A donor with mass ratio 5, m = 1: a moment bootstrap for the energy, and which identities to add

An electron moves at distance r from a charge 1 fixed at the origin, and at distance ρ from the z axis. Its mass is 5 along z and 1 across, so throughout, the z terms of ∇² and of products of gradients are divided by 5. E is the lowest level with angular momentum 1 about the z axis. In the crystal's effective atomic units
  H = −∇²/2 + V, with V = −1/r.
A large variational calculation gives E ≈ −0.161258 (computed), and the continuum for this symmetry starts at 0. The task is to prove a lower bound without a basis set.

The configurations are 0 ≤ ρ ≤ r. The lowest state is unique and has no nodes beyond those that its symmetry forces, so it is χ times a function of r and ρ, where χ = x + iy. As ∇²χ = 0, ∇²(χf) = χΔf, where Δf = ∇²f + 2∇χ·∇f/χ. Then
  |∇r|² = 1/5 + 4ρ²/(5r²), |∇ρ|² = 1, ∇r·∇ρ = ρ/r, Δr = 4/r − 4ρ²/(5r³), Δρ = 3/ρ.

Let ψ be the lowest state, ⟨X⟩ the mean of X with weight |ψ|², and g = ∇ ln(ψ/χ). For any function f, ⟨f(H − E)⟩ = 0, which after integrating by parts reads
  ⟨f|g|²/2 + f(V − E) − Δf/4⟩ = 0.
For any vector field Y, integrating by parts gives
  ⟨Y·g + div Y/2⟩ = 0,
where div includes the weight |χ|², so that div(h∇v) = ∇h·∇v + hΔv. Here Y and ∇f must stay bounded near the charges, have no jumps, and grow at most like a power, so that no boundary term is left. The bootstrap keeps a few of these identities, forgets that they come from a wave function, and allows any probability distribution of the configuration and of g that satisfies them. The bound is the lowest energy of any allowed distribution. An identity that this distribution already satisfies can't improve it alone. One that it violates may not either, if other distributions tie with it. To prove a bound, add the identities with multipliers, so that f and Y become sums, and κ multiplies the virial theorem, ⟨|g|²/2 − V′/2⟩ = 0, where V′ is the derivative of V with respect to a dilation, which multiplies each term by its degree in length. Completing the square in g gives
  ⟨f(V − E) − κV′/2 − Δf/4 + div Y/2 − |Y|²/(2(f + κ))⟩ ≤ 0, provided that f ≥ 0 and f + κ ≥ 0.
So if the function in these brackets is nowhere negative with E₀ in place of E, then (E − E₀)⟨f⟩ ≥ 0, and E ≥ E₀. “Proved” means that this was verified rigorously for all configurations by Bernstein subdivision. Proved bounds are rounded down, and the gaps and their percentages come from the bounds and E as printed. Limits are for ε → 0⁺, and a vanishing probability can still add to a mean that is large there. The distributions are rounded, so they meet even the kept identities only to within about 3% of their terms.

Each round scans a list of 17 simple identities for single additions, taking each f with its matching Y. It also looks for groups, by adding all the identities up to some degree and, if they gain, dropping the least useful in turn. It sets aside additions that gain too little, are numerically doubtful, or would bring more than 6 new identities or 17 in all. Of the rest it keeps the one with the largest estimate of ln(old gap/new gap)/(n + 1), even if another has a better bound. Here n is the number of identities added, and the gap is to the computed E. Any other additions shown are picked afterwards, and only if their bounds are worse and don't nearly tie. The tests on the distributions also come afterwards, and play no part in the choice.

Start with (1) and (2):
  (1) f = 1: ⟨|g|²⟩/2 − ⟨1/r⟩ − E = 0.
  (2) Y = ∇r: ⟨∇r·g⟩ + 2⟨1/r⟩ − 2⟨ρ²/r³⟩/5 = 0.
With f = 1 and Y = 0.625∇r, E ≥ −0.196 is proved, which leaves a gap of 0.035 to the computed E.
The allowed distribution with the lowest energy is about this one (computed), which no wave function has:
  probability 0.78 at r = 2, ρ = 2 (perpendicular to the axis), with g = −0.625∇r
  probability 0.22 at r = 1/ε, ρ = 1/ε (far away, perpendicular to the axis), with g = −0.625∇r

Round 1. Some of the candidate identities, tested on this distribution with E = −0.196:
  (3) f = r: ⟨r|g|²⟩/2 − ⟨1/r⟩ + ⟨ρ²/r³⟩/5 − 1 − E⟨r⟩ = 0.
    Here the left side tends to +∞.
  (4) Y = r∇r: ⟨r∇r·g⟩ + 21/10 = 0.
    Here the left side tends to −∞.
  (5) Y = ρ∇ρ: ⟨ρ∇ρ·g⟩ + 2 = 0.
    Here the left side tends to −∞.
  (6) The virial theorem, from ⟨[H, G]⟩ = 0 for the generator G of dilations: ⟨|g|²⟩/2 − ⟨1/r⟩/2 = 0.
    Here the left side is 0.195 − 0.195 ≈ 0.000.
Adding identities to those kept so far would give (computed):
  (3), (4) and (5): E ≥ −0.186
  (6): no gain (meaning under about 1% of what is left to gain)
Keep (3), (4) and (5). Leaving one of them out would give, for example (computed):
  (3) and (4) alone: no gain
  (3) and (5) alone: no gain
With f = 1 + 0.66r and Y = (0.98 + 0.9r)∇r − 0.5ρ∇ρ, E ≥ −0.187 is proved, which leaves a gap of 0.026.
The allowed distribution with the lowest energy is about this one (computed), which no wave function has:
  probability 1 at r = 2.1, ρ = 2.1 (perpendicular to the axis), with g = −1.2∇r + 0.44∇ρ
  probability 0.66ε at r = 1/ε, ρ = 1/ε (far away, perpendicular to the axis), with g = −1.36∇r + 0.758∇ρ
  probability 0.36ε at r = 1/ε, ρ = 0 (far away, along the axis), with g = −1.36∇r

Round 2. Some of the candidate identities, tested on this distribution with E = −0.187:
  (7) f = r²: ⟨r²|g|²⟩/2 − 21/10 − ⟨r⟩ − E⟨r²⟩ = 0.
    Here the left side tends to +∞.
  (8) f = rρ²: ⟨rρ²|g|²⟩/2 − 2⟨r⟩ − 2⟨ρ²/r⟩ + ⟨ρ⁴/r³⟩/5 − ⟨ρ²⟩ − E⟨rρ²⟩ = 0.
    Here the left side tends to +∞.
  (9) Y = rρ²∇r: ⟨rρ²∇r·g⟩ + 31⟨ρ²⟩/10 = 0.
    Here the left side tends to −∞.
  (10) Y = r²∇r: ⟨r²∇r·g⟩ + 11⟨r⟩/5 + 2⟨ρ²/r⟩/5 = 0.
    Here the left side tends to −∞.
Adding identities to those kept so far would give (computed):
  (8) and (9): E ≥ −0.1857
  (7) and (10): E ≥ −0.1756
Keep (7) and (10). Leaving one of them out would give, for example (computed):
  (7) alone: E ≥ −0.1814
With f = 1 − 0.018r + 0.0507r² and Y = (0.616 + 0.4r + 0.03r²)∇r − 0.369ρ∇ρ, E ≥ −0.1762 is proved, which leaves a gap of 0.015.
The allowed distribution with the lowest energy is about this one (computed), which no wave function has:
  probability 0.889 at r = 3.22, ρ = 3.22 (perpendicular to the axis), with g = −1.51∇r + 0.81∇ρ
  probability 0.06 at r = 5.4, ρ = 0.3 (at 3° to the axis), with g = −1.53∇r + 0.046∇ρ
  probability 0.051 at r = 0.4, ρ = 0.4 (perpendicular to the axis), with g = −0.78∇r + 0.15∇ρ
  probability 2.1ε² at r = 1/ε, ρ = 1/ε (far away, perpendicular to the axis), with g = −0.592∇r

Round 3. Some of the candidate identities, tested on this distribution with E = −0.1762:
  (11) f = ρ²: ⟨ρ²|g|²⟩/2 − 2 − ⟨ρ²/r⟩ − E⟨ρ²⟩ = 0.
    Here the left side is 2.63 − 2.00 − 2.88 + 2.00 ≈ −0.25.
  (12) Y = ρ²∇r: ⟨ρ²∇r·g⟩ + 3⟨ρ²/r⟩ − 2⟨ρ⁴/r³⟩/5 = 0.
    Here the left side is −7.70 + 8.65 − 1.15 ≈ −0.20.
Adding identities to those kept so far would give (computed):
  (11) and (12): E ≥ −0.1685
Keep (11) and (12). Leaving one of them out would give, for example (computed):
  (11) alone: E ≥ −0.1693
  (12) alone: no gain
With f = 1 + 0.093r + 0.09r² − 0.09ρ² and Y = (0.673 + 0.5r + 0.004r² − 0.004ρ²)∇r − 0.446ρ∇ρ, E ≥ −0.1687 is proved, which leaves a gap of 0.0074.
One more round was tried, but did not end in a better proved bound.

With 9 identities, the gap is 21% of the first one, and 4.6% of the binding energy.